Sharing out the kinetic energy in HeH₂³⁺ as a bent triatomic

Nuclei 1–3, of charges 1, 2, 1, are fixed in the xy plane with R₁₂ = 1.5, R₂₃ = 1.5 and an angle of 75° at 2, which the x axis bisects. An electron in ℝ³, at distances r₁, r₂, r₃ from them, has H = −½Δ − 1/r₁ − 2/r₂ − 1/r₃ in atomic units. How well do fragments of fewer than 3 nuclei bound its ground energy E from below?

Bounds are rounded outwards (lower ones down, upper ones up). Gaps, and the percentages of them closed, come from the printed bounds.

The point group C₂v makes the sites within {1,3} equivalent. The distances are
site | to 1 | to 2 | to 3
1 | 0 | 1.5 | 1.83
2 | 1.5 | 0 | 1.5

If H is an average of Hamiltonians with charges on fewer sites, E is at least the average of their ground energies, since H's ground state is a trial state for each of these fragments. If each fragment's weight is shared among its images under C₂v, it's enough to match the total charges 2 on {1,3} and 2 on {2}. Single atoms do best with charge 4 each and the weights 1/2 and 1/2, which gives E ≥ −8. For more sites, a search with linear programs picks weights, and charges in steps of 0.25. Pairs are certified in spheroidal coordinates.

With nearest-neighbour pairs:
−½Δ − 2/r₁ − 2/r₂ (sites 1.5 apart) ≥ −3.644, weight 1
Its images average to H, so E ≥ −3.644.

With all pairs allowed, the search finds nothing better than −3.644.

All 3 nuclei together, with 16 Sturmian shells each, give −3.3952 ≤ E ≤ −3.3894 in 1.4 s. Gaps are measured from −3.3894.
fragments | site sets tried | lower | gap/(−E) | previous gap closed | added time
atoms | 2 | −8 | 136% | – | –
nearest-neighbour pairs | 1 | −3.644 | 7.5% | 94% | 60 ms
all pairs | 2 | −3.644 | 7.5% | 0% | 50 ms

By weight, the chosen pairs are 1.50 apart, against 1.61 over all 3 pairs. Searching again without one pair and its equivalents takes −3.644 to −5.101 for {1,2}. The pair bound lets each fragment choose its own state, with these uncertified moments:
state | ⟨−½Δ⟩ | ⟨1/r⟩ at 1,3 | ⟨1/r⟩ at 2
{1,2}, charges 2, 2 | 1.90 | 1.39 | 1.39
all 3 | 1.9 | 0.744 | 1.92

The nuclei repel by at least 3.214, so the −3.644 from nearest-neighbour pairs, unlike the atoms' bound, puts this geometry above −2, the energy of He⁺ and 2 distant bare nuclei.